Sn–D stretches of singlet SnH₂, deuterated, with 4 quanta

In singlet SnH₂, take 2 Sn–D bonds that share their Sn atom (with D in place of H), and no other motion. With Δrᵢ a bond's extension and Morse parameters a = 1.33 Å⁻¹, let xᵢ = aᵢΔrᵢ ∈ ℝ, pᵢ = −i∂/∂xᵢ and yᵢ = 1 − exp(−xᵢ). Masses, angles and B3LYP/def2-TZVPP force constants, rounded, give in cm⁻¹

H = 15.1(p₁² + p₂²) − 0.01p₁p₂ + 24200(y₁² + y₂²) − 60y₁y₂.

With eigenvalues E₀ ≤ E₁ ≤ … counted by multiplicity, enclose the cluster E₁₀ to E₁₄, in which the bonds share 4 quanta. All claims are about this model, not about experiment.

Bounds, including derived ones and the highest Ritz value, are rounded outwards (lower ones down, upper ones up), and the fraction paid for each cross term is rounded up. Percentages come from the printed numbers.

Uncoupled, the Morse levels are 1209.000(v + ½) − 15.1(v + ½)². In products of those states the cluster's diagonal energies are 5735.4 for |40⟩, |04⟩; 5825.9 for |31⟩, |13⟩; 5856.0 for |22⟩. Moving one quantum gives elements such as ⟨40|H|31⟩ = −1.7 and ⟨31|H|22⟩ = −2.1; for harmonic bonds 1 and 2 with a single quantum it would be −0.005·40.03 − 30/40.03 = −0.9, where 40.03 is √(24200/15.1). The eigenvalues of this block are the usual local-mode estimate, and are not bounds.

To count levels, pay for each cross term out of its two squares (2|ab| ≤ a² + b²). That leaves 0.999 of the pᵢ² terms and 0.998 of the yᵢ² terms, so H is at least a sum of Morse oscillators with levels 1207.186(v + ½) − 15.0849(v + ½)². It gives E₁₀ ≥ 5726.6, which is 8.73 too low. But it has just 15 states with at most 4 quanta, and the lowest of the others, |05⟩, proves E₁₅ ≥ 6783.

That is 927 above the highest Ritz value in those 15 products, 5856.31, so Temple's inequality, with that Ritz vector's variance, gives E₁₄ ≥ 5856.30. For the other levels it would divide by spacings inside the cluster. Lehmann's method needs only the outer gap: if (H − λ)(H − 6783) is negative on a j-dimensional space, then E_(15−j) > λ. The table gives the distance between Lehmann's and Ritz's bounds before rounding (but with their floating-point margins), for three levels and for the widest in the cluster, which is also given relative to the cluster's spread of 121.

quanta in the basis | functions | E₀ | E₁₀ | E₁₄ | widest | widest/spread | time
≤ 4 | 15 | 3.7×10⁻⁸ | 0.0019 | 0.0043 | 0.0043 | 0.0036% | 30 ms
≤ 6 | 28 | 4.0×10⁻⁸ | 0.00013 | 0.00024 | 0.00025 | 0.00021% | 30 ms
≤ 8 | 45 | 4.9×10⁻⁸ | 1.5×10⁻⁶ | 2.0×10⁻⁶ | 3.0×10⁻⁶ | 2.5×10⁻⁶% | 30 ms
≤ 10 | 66 | 6.5×10⁻⁸ | 3.8×10⁻⁸ | 3.5×10⁻⁸ | 5.0×10⁻⁸ | 4.1×10⁻⁸% | 40 ms

The best enclosures are 1201.44009 ≤ E₀ ≤ 1201.44010 and the following. The last column is the Ritz state's weight on products with all quanta in one bond, uncertified.

level | enclosure | block's eigenvalue | which is | weight
E₁₀ | [5735.32973, 5735.32974] | 5735.330719 | too high | 1.00
E₁₁ | [5735.33014, 5735.33015] | 5735.331134 | too high | 1.00
E₁₂ | [5825.52506, 5825.52507] | 5825.525999 | too high | 0.0004
E₁₃ | [5825.94920, 5825.94921] | 5825.95059 | too high | 0.0004
E₁₄ | [5856.30444, 5856.30445] | 5856.30566 | too high | 6×10⁻⁷

The same calculation encloses the lower clusters. The lowest 2 levels of a cluster span [1.8279, 1.8280] with 1 quantum, [0.15151, 0.15153] with 2, [0.007840, 0.007860] with 3 and [0.000400, 0.000420] with 4. So for these Sn–D bonds the span provably shrinks from 1 to 4 quanta.

Gaps and ratios use the printed bounds unless stated. Intermediate decimals and uncertified values are each rounded from full precision.